The order of the low levels of LiH₃⁴⁺ (centred triangle, R = 0.8 bohr)

Two electrons move in the continuum around fixed nuclei: H(1), H(2) and H(3) form an equilateral triangle, at a distance R from Li at its centre, where R = 0.8. In atomic units Ĥ = h₁ + h₂ + 1/r₁₂, with h = −∇²/2 − 3/r_Li − 1/r_H(1) − 1/r_H(2) − 1/r_H(3). Energies omit the nuclear repulsion, 3·3/0.8 + 3·1/1.386 ≈ 13.415. The point group is D3h, with Li at (0, 0, 0), H(1) at (0.80, 0, 0), H(2) at (−0.40, 0.69, 0) and H(3) at (−0.40, −0.69, 0). Levels are numbered 1¹A₁′, 2¹A₁′, … in each sector. How much of their order can be proved?

Bounds are rounded outwards (lower ones down, upper ones up). Gaps come from the printed numbers.

The states of h below −0.88 are counted by the eigenvalues above 1 of its Birman–Schwinger kernel. Expanding that in 2024 Sturmians, with a bound on the rest, shows that eigenvalue number 31 is at most 0.92, so there are only 30: 7×a₁′ + 6×e′ + 4×a₂″ + 3×e″ + a₂′. Gaussian orbitals |i⟩ approximate those, and 3×e′ + 2×a₂″ + 3×a₁′ + e″ more allow for correlation. Bounds on their residuals prove h ≥ Σ eᵢ|i⟩⟨i| − 0.88(1 − P), where P projects on all 43. These are the main ones used below, with their radius about the centre of charge, their mean inverse distance from each kind of centre (which shows where they sit) and their e:

orbital | √⟨r²⟩ | ⟨1/r_Li⟩ | ⟨1/r_H(1)⟩ | e
1a₁′ | 0.543 | 3.09 | 1.25 | −8.194
1e′ | 1.10 | 1.16 | 1.13 | −3.995
1a₂″ | 1.21 | 1.09 | 0.84 | −3.405
2a₁′ | 1.47 | 1.23 | 0.83 | −3.236
2e′ | 1.8 | 0.67 | 0.70 | −2.078
3a₁′ | 2.0 | 0.63 | 0.61 | −1.920
1e″ | 2.0 | 0.61 | 0.59 | −1.903
3e′ | 2.5 | 0.57 | 0.53 | −1.806
2a₂″ | 2.7 | 0.55 | 0.47 | −1.677
4a₁′ | 2.9 | 0.58 | 0.45 | −1.606

Without repulsion a configuration has its bare energy, the sum of its e. A state with an electron outside P is only known to lie above −8.194 − 0.88 = −9.074, a ceiling on every bound from these orbitals. Bazley's projection restores part of the repulsion: by Cauchy–Schwarz, 1/r₁₂ is at least the operator that is (Q r₁₂ Q)⁻¹ on a set Q of configurations and 0 elsewhere, so that replacement lowers every level. Here Q holds all 1849 products, and the true Ĥ in the same space gives upper bounds (45 s). Each gap is relative to the level's distance below the one-electron ion at −8.193.

level | leading configuration (uncertified) | its bare energy | lower | upper | gap
1¹A₁′ | (1a₁′)² 98% | −8.194 − 8.194 = −16.388 | −14.670 | −14.559 | 1.7%
1³E′ | 1a₁′ 1e′ 98% | −8.194 − 3.995 = −12.189 | −11.271 | −11.256 | 0.49%
1¹E′ | 1a₁′ 1e′ 96% | −8.194 − 3.995 = −12.189 | −11.094 | −11.044 | 1.8%
1³A₂″ | 1a₁′ 1a₂″ 98% | −8.194 − 3.405 = −11.599 | −10.732 | −10.718 | 0.55%
1³A₁′ | 1a₁′ 2a₁′ 98% | −8.194 − 3.236 = −11.430 | −10.678 | −10.667 | 0.44%
1¹A₂″ | 1a₁′ 1a₂″ 95% | −8.194 − 3.405 = −11.599 | −10.611 | −10.574 | 1.6%
2¹A₁′ | 1a₁′ 2a₁′ 92% | −8.194 − 3.236 = −11.430 | −10.504 | −10.451 | 2.3%
2³E′ | 1a₁′ 2e′ 94% | −8.194 − 2.078 = −10.272 | −9.672 | −9.654 | 1.2%
2¹E′ | 1a₁′ 2e′ 94% | −8.194 − 2.078 = −10.272 | −9.666 | −9.644 | 1.5%
2³A₁′ | 1a₁′ 3a₁′ 94% | −8.194 − 1.920 = −10.114 | −9.555 | −9.539 | 1.2%
3¹A₁′ | 1a₁′ 3a₁′ 94% | −8.194 − 1.920 = −10.114 | −9.549 | −9.531 | 1.3%
1³E″ | 1a₁′ 1e″ 95% | −8.194 − 1.903 = −10.097 | −9.546 | −9.530 | 1.2%
1¹E″ | 1a₁′ 1e″ 94% | −8.194 − 1.903 = −10.097 | −9.542 | −9.525 | 1.3%
3³E′ | 1a₁′ 3e′ 93% | −8.194 − 1.806 = −10.000 | −9.521 | −9.509 | 0.91%
3¹E′ | 1a₁′ 3e′ 89% | −8.194 − 1.806 = −10.000 | −9.487 | −9.462 | 2.0%
2³A₂″ | 1a₁′ 2a₂″ 92% | −8.194 − 1.677 = −9.871 | −9.412 | −9.400 | 0.99%
3³A₁′ | 1a₁′ 4a₁′ 93% | −8.194 − 1.606 = −9.800 | −9.382 | −9.372 | 0.85%
2¹A₂″ | 1a₁′ 2a₂″ 86% | −8.194 − 1.677 = −9.871 | −9.378 | −9.355 | 2.0%
4¹A₁′ | 1a₁′ 4a₁′ 83% | −8.194 − 1.606 = −9.800 | −9.338 | −9.309 | 2.6%

The same calculation puts every other level at −9.074 or above, so exactly 6·1 + 4·2 + 5·3 + 4·6 = 53 states lie lower, counting each level's spin and spatial degeneracy. The proved order is 1¹A₁′ < 1³E′ < 1¹E′ < 1³A₂″ < 1³A₁′ < 1¹A₂″ < 2¹A₁′ < {2³E′, 2¹E′} < {2³A₁′, 3¹A₁′, 1³E″, 1¹E″} < 3³E′ < 3¹E′ < 2³A₂″ < {3³A₁′, 2¹A₂″} < 4¹A₁′, with overlapping enclosures in braces. Repulsion puts 1³A₁′ below 1¹A₂″, although 1a₁′ 2a₁′ starts 0.169 above 1a₁′ 1a₂″.

Separate Temple–Lehmann bounds with correlated Gaussians narrow 1¹A₁′ to [−14.5662164, −14.5661999], 1³E′ to [−11.258380, −11.258146], 1¹E′ to [−11.049920, −11.049466] and 2¹A₁′ to [−10.45977, −10.45904].

Where one configuration makes up at least half of both a triplet and a singlet of the same symmetry, the best of these enclosures test Hund's rule. The means are those of the pure configuration in each spin:

configuration | levels | ⟨r₁₂⟩ | ⟨1/r₁₂⟩ | singlet − triplet | lower level
1a₁′ 1e′ | 1³E′, 1¹E′ | 1.22, 1.05 | 0.963, 1.24 | [0.208226, 0.208914] | triplet
1a₁′ 1a₂″ | 1³A₂″, 1¹A₂″ | 1.28, 1.16 | 0.920, 1.13 | [0.107, 0.158] | triplet
1a₁′ 2a₁′ | 1³A₁′, 2¹A₁′ | 1.47, 1.42 | 0.794, 1.07 | [0.20723, 0.21896] | triplet
1a₁′ 2e′ | 2³E′, 2¹E′ | 1.79, 1.78 | 0.659, 0.682 | [−0.012, 0.028] | undecided
1a₁′ 3a₁′ | 2³A₁′, 3¹A₁′ | 1.92, 1.92 | 0.612, 0.629 | [−0.010, 0.024] | undecided
1a₁′ 1e″ | 1³E″, 1¹E″ | 1.94, 1.93 | 0.604, 0.617 | [−0.012, 0.021] | undecided
1a₁′ 3e′ | 3³E′, 3¹E′ | 2.40, 2.38 | 0.514, 0.574 | [0.022, 0.059] | triplet
1a₁′ 2a₂″ | 2³A₂″, 2¹A₂″ | 2.55, 2.53 | 0.496, 0.554 | [0.022, 0.057] | triplet
1a₁′ 4a₁′ | 3³A₁′, 4¹A₁′ | 2.81, 2.80 | 0.448, 0.520 | [0.034, 0.073] | triplet